A one-dimensional cluster A₄B₂ with contact forces

The real line holds four bosons A of mass 3 and two bosons B of mass 1. H = Σpᵢ²/2mᵢ + Σgᵢⱼδ(xᵢ − xⱼ) over 15 pairs (ħ = 1), where g(AA) = −1, g(AB) = −3 and g(BB) = −3. Is A₄B₂ stable, and where is the bottom E of its spectrum?

Decimal bounds, including those on the margin of stability, are rounded outwards (lower ones down, upper ones up). Percentages come from the printed bounds.

A pair of reduced mass μ has the cusp exp(−κ|x|), with κ = −μg: κ(AA) = 1 × 3/2 = 3/2, κ(AB) = 3 × 3/4 = 9/4 and κ(BB) = 3 × 1/2 = 3/2. So A₂ is bound at −½ × 3/2 × 1 = −3/4, AB is bound at −½ × 9/4 × 3 = −27/8 and B₂ is bound at −½ × 3/2 × 3 = −9/4.

Hall–Post: the internal kinetic energy is the sum of the pairs' relative ones with weights (mᵢ + mⱼ)/14, and each weight divides that pair's energy. That gives E ≥ −6 × (3/4)/(3/7) − 8 × (27/8)/(2/7) − (9/4)/(1/7) = −483/4 = −120.7500.

Barta: E is at least the least Hψ/ψ of any positive ψ. The product ψ of the 15 cusps cancels every δ, and decays in each gap at the rate a = Σκ of the pairs spanning it. With vᵢ = −∂ᵢ ln ψ/mᵢ, the nine orderings up to reflection have
ordering | a | v | Hψ/ψ = −Σ½mv² | probability, rounded to sum to 1
AAAABB | 9, 15, 18, 18, 21/2 | −3, −2, −1, 0, 15/2, 21/2 | −417/4 | 0.1017
AAABAB | 9, 15, 18, 15, 21/2 | −3, −2, −1, 3, 3/2, 21/2 | −84 | 0.1220
AAABBA | 9, 15, 18, 15, 9 | −3, −2, −1, 3, 6, 3 | −57 | 0.1424
AABAAB | 9, 15, 33/2, 15, 21/2 | −3, −2, −3/2, 1/2, 3/2, 21/2 | −159/2 | 0.1331
AABABA | 9, 15, 33/2, 15, 9 | −3, −2, −3/2, 1/2, 6, 3 | −105/2 | 0.1553
AABBAA | 9, 15, 33/2, 15, 9 | −3, −2, −3/2, 3/2, 2, 3 | −165/4 | 0.0777
ABAAAB | 9, 15, 33/2, 15, 21/2 | −3, −6, −1/2, 1/2, 3/2, 21/2 | −363/4 | 0.1331
ABAABA | 9, 15, 33/2, 15, 9 | −3, −6, −1/2, 1/2, 6, 3 | −255/4 | 0.0777
BAAAAB | 21/2, 15, 33/2, 15, 21/2 | −21/2, −3/2, −1/2, 1/2, 3/2, 21/2 | −471/4 | 0.0570
The least value, in BAAAAB, proves E ≥ −471/4 = −117.7500. The probabilities go as 1/Πa, halved for AABBAA, ABAABA and BAAAAB with no separate mirror image, and averaging with their unrounded values gives E ≤ −376863/5048 ≤ −74.6559.

The v need not be a gradient. Squaring ∂ᵢ + mᵢvᵢ proves E ≥ −max Σ½mv² whenever the separation speeds of two neighbours, before and after their exchange, add up to at least −2g: 2 for AA, 6 for AB and 6 for BB. The optimum rounds to this, with v reversed and negated in mirror images.
ordering | v | Σ½mv²
AAAABB | −2.78, −1.78, −0.78, 0.22, 6.2, 9.2 | 78.8704
AAABAB | −3.14, −2.14, −1.14, 2.48, 2.5, 9.24 | 78.7472
AAABBA | −3.41, −2.41, −1.41, 2.39, 5.39, 4.65 | 78.9523
AABAAB | −3.51, −2.51, −1.19, 1.19, 2.19, 9.05 | 78.9079
AABABA | −3.79, −2.79, −1.36, 0.84, 5.3, 4.44 | 78.8209
AABBAA | −4.04, −3.04, −1.5, 1.5, 3.04, 4.04 | 78.9396
ABAAAB | −3.87, −4.82, −0.14, 0.86, 1.86, 8.75 | 78.691
ABAABA | −4.18, −5.07, −0.5, 0.5, 5.07, 4.18 | 78.8721
BAAAAB | −8.45, −1.5, −0.5, 0.5, 1.5, 8.45 | 78.9025
In ABAAAB, for instance, AB has −0.95 + 6.95 = 6 with BAAAAB, BA has 4.68 + 1.32 = 6 with AABAAB, AA has 2 × 1 = 2 and AB has 6.89 − 0.89 = 6 with ABAABA. Hence E ≥ −78.9523.

For an upper bound, let the rate in a gap depend freely on the two groups that it separates: a = 10.7 for A–A₃B₂, 9.2 for B–A₄B, 17 for A₂–A₂B₂, 15.9 for AB–A₃B, 16.1 for B₂–A₄, 18.8 for A₃–AB₂ and 18.1 for A₂B–A₂B.
ordering | probability, rounded to sum to 1 | v | Σ½mv² | contacts Σga
AAAABB | 0.1329 | −107/30, −2.1, −0.6, 0.9, 6.9, 9.2 | 93.58 | −10.7 − 17 − 18.8 − 48.3 − 27.6 = −122.4
AAABAB | 0.1346 | −107/30, −2.1, −0.6, 2.9, 67/30, 9.2 | 80.24 | −10.7 − 17 − 56.4 − 47.7 − 27.6 = −159.4
AAABBA | 0.1157 | −107/30, −2.1, −0.6, 2.9, 5.2, 107/30 | 63.04 | −10.7 − 17 − 56.4 − 47.7 − 32.1 = −163.9
AABAAB | 0.1398 | −107/30, −2.1, −1.1, 11/15, 67/30, 9.2 | 76.91 | −10.7 − 51 − 54.3 − 15.9 − 27.6 = −159.5
AABABA | 0.1202 | −107/30, −2.1, −1.1, 11/15, 5.2, 107/30 | 59.71 | −10.7 − 51 − 54.3 − 47.7 − 32.1 = −195.8
AABBAA | 0.0562 | −107/30, −2.1, −1.1, 1.1, 2.1, 107/30 | 52.60 | −10.7 − 51 − 54.3 − 51 − 10.7 = −177.7
ABAAAB | 0.1495 | −107/30, −5.2, −11/15, 11/15, 67/30, 9.2 | 84.02 | −32.1 − 47.7 − 18.1 − 15.9 − 27.6 = −141.4
ABAABA | 0.0642 | −107/30, −5.2, −11/15, 11/15, 5.2, 107/30 | 66.82 | −32.1 − 47.7 − 18.1 − 47.7 − 32.1 = −177.7
BAAAAB | 0.0869 | −9.2, −67/30, −11/15, 11/15, 67/30, 9.2 | 101.2 | −27.6 − 15.9 − 18.1 − 15.9 − 27.6 = −105.1
The unrounded entries give E ≤ −77.1249, and sums of 3, 8 and 24 such functions, which lack in–out correlation between identical particles, give −77.2275, −77.4068 and −77.4775 (1.4 s).

Against E ≤ −77.4775, relative gaps are 56% for Hall–Post, 52% for Barta and 1.8% for the unrounded v, whose bound is −78.8393 (30 ms). Uncertified, the optimum's multipliers (and the trial state) give probability 0.157 (0.154) to ABAAAB, 0.144 (0.140) to AABAAB and 0.156 (0.136) to AAAABB, the trial state's three likeliest orderings, while ⟨δ⟩ is 4.74 (4.94) for AA, 4.85 (4.69) for AB and 4.25 (4.12) for BB.

The same bound on the fragments gives thresholds of at least −49.8046 for A + A₃B₂, at least −35.7862 for B + A₄B, at least −28.4834 for A₂ + A₂B₂, at least −24.0314 for AB + A₃B, at least −20.1668 for A₂B + A₂B, at least −15.0136 for A₃ + AB₂ and −39/4 for B₂ + A₄. So A₄B₂ is stable, by at least 27.6729, or about 36% of |E|.